A Delsarte–Yudin test of orthogonal simplices with 2, 2, 2 and 3 vertices as a ground state of 1/r² on S⁴

N = 9 classical particles lie on the unit sphere in ℝ⁵, and r is the chord between two. The energy E sums 1/r² over all 36 pairs, and E₀ is its minimum. The candidate is the vertices of regular simplices of 2, 2, 2 and 3 points, centred at 0 in mutually orthogonal subspaces.

Bounds are rounded outwards (lower ones down, upper ones up). Unlike other decimals, differences from a bound (also as percentages) use its printed value.

The simplices contain 3 pairs with inner product −1 and 3 pairs with inner product −1/2, and the other 30 pairs are orthogonal.

With t = x·y = 1 − r²/2, a pair has f(t) = 1/(2 − 2t). The zonal polynomials of S⁴ are P₁ = t, P₂ = (5t² − 1)/4, P₃ = (7t³ − 3t)/4, P₄ = (21t⁴ − 14t² + 1)/8, … Decimals are calculated from unrounded values, and then rounded.
t | partners n (mean) | f | P₂ | P₃ | P₄
−1 | 2/3 | 1/4 | 1 | −1 | 1
−1/2 | 2/3 | 1/3 | 1/16 | 5/32 | −19/128
0 | 20/3 | 1/2 | −1/4 | 0 | 1/8
So E/N = ½ Σ n f = 67/36. The candidate's structure factors S_k = 1 + Σ n P_k are S₁ = 0, S₂ = 1/24, S₃ = 7/16, S₄ = 461/192, so it's a 1-design. Any configuration's S_k are sums of squares, and for h = Σ c_k P_k,
2E/N = 9c₀ − h(1) + Σ n (f − h) + Σ_(k≥1) c_k S_k.
A bound needs h ≤ f and c₁, c₂, … ≥ 0.

Interpolating f at its own −1, −1/2, −1/2, 0, 0 gives Newton coefficients 1/4, 1/6, 1/9, 1/9, 1/9, and h = 761/1260 + (9/14) P₁ + (59/135) P₂ + (4/21) P₃ + (8/189) P₄. It proves E₀/N ≥ 1.7595, and misses the candidate by (c₂S₂ + c₃S₃ + c₄S₄)/2 ≈ 0.102.

In an ideal 2-design, the 8 partners would have Σt = −1, Σt² = 4/5. Radau quadrature puts them at −1 and the root of 35t + 1, with weights 0.79, 7.21. The divided differences of f at −1, −1/35, −1/35 are
order 0: 1/4, 35/72, 35/72
order 1: 35/144, 1225/2592
order 2: 1225/5184
Newton's products expand as
t + 1 = 1 + P₁
(t + 1)(t + 1/35) = 8/35 + (36/35) P₁ + (4/5) P₂
So h = 709/1296 + (35/72) P₁ + (245/1296) P₂. The slack f − h = (1225/5184)(t + 1)(t + 1/35)²/(1 − t) is nonnegative on [−1, 1). Hence E₀/N ≥ (9c₀ − h(1))/2 = (9 × 709/1296 − 11/9)/2, and
1.8506 ≤ E₀/N ≤ 1.8612.

These bounds differ by 0.0106, which is 0.93% of the 1.14 saved over random positions. Of the slack, 56.0% comes from t = −1/2, 6.2% from t = 0 and 37.8% from S₂. The best of 100 numerical descents has the candidate's energy, to 0.01% of the gap, so its optimality is left open here.

Lower degrees give 1.777 (degree 1, contacts at −0.125).